A separable force with a repulsive part

(a) An s wave u(r), with u(0) = 0, has the energy ∫u′² − g(∫Au)² + h(∫Bu)², where A = e^(−r), B = e^(−3r), g = 60 and h = 12. Enclose its lowest energy E₀.
(b) As in (a), with h = 100.

Bounds are rounded outwards (lower ones down, upper ones up), and the test's values are rounded towards 1. Gaps and percentages come from the rounded numbers as printed.

(a) Dropping both positive terms, E₀ ≥ −g∫A² = −60(1/2) = −30. To keep the kinetic energy, let [·, ·] be the form of the inverse of κ² − d²/dr², so that [e^(−ar), e^(−br)] = 1/((a + b)(a + κ)(b + κ)). By Cauchy–Schwarz, E₀ ≥ −κ² exactly when g([A, A] − [A, B]²/(1/h + [B, B])) ≤ 1.

Without the repulsion, κ = 5 passes, as g[A, A] = 60(1/72) = 5/6 ≤ 1. So E₀ ≥ −25.

At κ = 9/2, [A, A] = 2/121, [A, B] = 1/165 and [B, B] = 2/675. The test gives 60(2/121 − (1/165)²/(233/2700)) ≤ 0.967, so E₀ ≥ −81/4.

At κ = 13/3, [A, A] = 9/512, [A, B] = 9/1408 and [B, B] = 3/968. The test gives 60(9/512 − (9/1408)²/(251/2904)) ≥ 1.026, so E₀ < −169/9.

So −20.25 ≤ E₀ ≤ −18.77, a gap of 7.6% of the binding energy. Numerically (uncertified) E₀ ≈ −19.399. On the same scale the lower bounds −30.00, −25.00 and −20.25 miss it by 55%, 29% and 4.4%, and the upper by 3.2%.

(b) Dropping both positive terms, E₀ ≥ −g∫A² = −60(1/2) = −30.

Without the repulsion, κ = 5 passes, as g[A, A] = 60(1/72) = 5/6 ≤ 1. So E₀ ≥ −25.

At κ = 4, [A, A] = 1/50, [A, B] = 1/140 and [B, B] = 1/294. The test gives 60(1/50 − (1/140)²/(197/14700)) ≤ 0.972, so E₀ ≥ −16.

At κ = 11/3, [A, A] = 9/392, [A, B] = 9/1120 and [B, B] = 3/800. The test gives 60(9/392 − (9/1120)²/(11/800)) ≥ 1.095, so E₀ < −121/9.

So −16.00 ≤ E₀ ≤ −13.44, a gap of 17% of the binding energy. Numerically (uncertified) E₀ ≈ −15.352. On the same scale the lower bounds −30.00, −25.00 and −16.00 miss it by 95%, 63% and 4.2%, and the upper by 12%.